Three lower bounds compared for a quadratic-plus-quartic potential in three dimensions

(a) A particle in three dimensions has H = −∇² + V with V = 2r⁴ − r²/4 (ħ²/2m = 1). E₀ is its lowest energy with angular momentum ℓ = 2. Bound E₀ by a solvable potential, by a factorization and by Temple's inequality.
(b) As in (a), with V = 2r⁴ − r².

Bounds are rounded outwards (lower ones down, upper ones up). Gaps, percentages and ratios of misses come from the rounded numbers as printed.

(a) Writing ψ = r²Yf(r), with Y a spherical harmonic, makes f a radial function in 7 dimensions, with ∇²f = f″ + 6f′/r and weight r⁶.

The harmonic potential V₀ = 25r²/4 has levels eₙ = (5/2)(4n + 7). Since
  V − V₀ + 169/32 = 2r⁴ − 13r²/2 + 169/32 = 2(r² − 13/8)² ≥ 0
min–max gives E₀ ≥ 35/2 − 169/32 = 391/32.

For real W(r), integrating ‖f′ + Wf‖² by parts gives H = A†A + U, with A = d/dr + W and U = V + div W − W², where div W = W′ + 6W/r (it is enough to treat f that vanish near r = 0). As A†A ≥ 0, E₀ ≥ inf U, and a number lies under U if the difference can be written with no negative term. With W = br² + a, U = (2 − b²)r⁴ − (2ab + 1/4)r² + 8br − a² + 6a/r, and inf U is largest near a = 0.982 and b = 1.39. For W = 11r²/8 + 1,
  div W = 11r + 6/r and W² = 121r⁴/64 + 11r²/4 + 1
  U = 7r⁴/64 − 3r² + 11r − 1 + 6/r
  r(U − 209/16) = 7r⁵/64 − 3r³ + 11r² − 225r/16 + 6 = (r − 1)²[(7/64)r(r − 2)² + (21/32)(r − 199/84)² + 3617/10752] + (363/256)(r − 13/11)² ≥ 0
so E₀ ≥ 209/16 > 13.06.

Let E₁ be the next level in this sector. The harmonic potential V₀ = 9r² has levels eₙ = 3(4n + 7). Since
  V − V₀ + 43/4 = 2r⁴ − 37r²/4 + 43/4 = 2(r² − 37/16)² + 7/128 ≥ 0
min–max gives E₁ ≥ 33 − 43/4 = 89/4. If E₁ ≥ ρ, then (H − E₀)(H − ρ) ≥ 0, so a state of mean energy η < ρ and variance σ² gives Temple's bounds η − σ²/(ρ − η) ≤ E₀ ≤ η.

For f = φ = e^(−5r²/4), (H − 35/2)f = (2r⁴ − 13r²/2)φ. Averaging over the normalized φ², ⟨rⁿ⁺²⟩/⟨rⁿ⟩ = (n + 7)/5, so ⟨r²⟩ = 7/5, ⟨r⁴⟩ = 63/25, ⟨r⁶⟩ = 693/125 and ⟨r⁸⟩ = 9009/625. Then
  (f, (H − 35/2)f) = ⟨2r⁴ − 13r²/2⟩ = 126/25 − 91/10 = −203/50
  ‖(H − 35/2)f‖² = ⟨4r⁸ − 26r⁶ + 169r⁴/4⟩ = 36036/625 − 18018/125 + 10647/100 = 49959/2500
so η = 35/2 − 203/50 = 336/25 and σ² = 49959/2500 − (203/50)² = 7/2. Thus E₀ ≥ 336/25 − (7/2)/(89/4 − 336/25) > 13.04.

So 13.06 ≤ E₀ ≤ 13.44, a gap of 2.9% of the height above the bottom of the well (13.3). Numerically (uncertified) E₀ ≈ 13.319. On the same scale the lower bounds 12.21, 13.06 and 13.04 miss it by 8.3%, 1.9% and 2.1%, and the upper by 0.91%.

(b) The harmonic potential V₀ = 49r²/9 has levels eₙ = (7/3)(4n + 7). Since
  V − V₀ + 26/5 = 2r⁴ − 58r²/9 + 26/5 = 2(r² − 29/18)² + 7/810 ≥ 0
min–max gives E₀ ≥ 49/3 − 26/5 = 167/15.

With W = br² + a, U = (2 − b²)r⁴ − (2ab + 1)r² + 8br − a² + 6a/r, and inf U is largest near a = 0.849 and b = 1.38. For W = 69r²/50 + 41/50,
  div W = 276r/25 + 123/(25r) and W² = 4761r⁴/2500 + 2829r²/1250 + 1681/2500
  U = 239r⁴/2500 − 4079r²/1250 + 276r/25 − 1681/2500 + 123/(25r)
  r(U − 1512/125) = 239r⁵/2500 − 4079r³/1250 + 276r²/25 − 31921r/2500 + 123/25 = (r − 1)²[(239/2500)r(r − 3)² + (478/625)(r − 1199/478)² + 25079/298750] + 3/125 ≥ 0
so E₀ ≥ 1512/125 = 12.096.

The harmonic potential V₀ = 9r² has levels eₙ = 3(4n + 7). Since
  V − V₀ + 25/2 = 2r⁴ − 10r² + 25/2 = 2(r² − 5/2)² ≥ 0
min–max gives E₁ ≥ 33 − 25/2 = 41/2.

For f = φ = e^(−5r²/4), (H − 35/2)f = (2r⁴ − 29r²/4)φ. Averaging over the normalized φ², ⟨rⁿ⁺²⟩/⟨rⁿ⟩ = (n + 7)/5, so ⟨r²⟩ = 7/5, ⟨r⁴⟩ = 63/25, ⟨r⁶⟩ = 693/125 and ⟨r⁸⟩ = 9009/625. Then
  (f, (H − 35/2)f) = ⟨2r⁴ − 29r²/4⟩ = 126/25 − 203/20 = −511/100
  ‖(H − 35/2)f‖² = ⟨4r⁸ − 29r⁶ + 841r⁴/16⟩ = 36036/625 − 20097/125 + 52983/400 = 293391/10000
so η = 35/2 − 511/100 = 1239/100 and σ² = 293391/10000 − (511/100)² = 3227/1000. Thus E₀ ≥ 1239/100 − (3227/1000)/(41/2 − 1239/100) > 11.992.

So 12.096 ≤ E₀ ≤ 12.390, a gap of 2.4% of the height above the bottom of the well (12.4). Numerically (uncertified) E₀ ≈ 12.2673. On the same scale the lower bounds 11.133, 12.096 and 11.992 miss it by 9.1%, 1.4% and 2.2%, and the upper by 0.99%. Here the factorization comes 0.2753/0.1713 ≈ 1.6 times closer than Temple's inequality.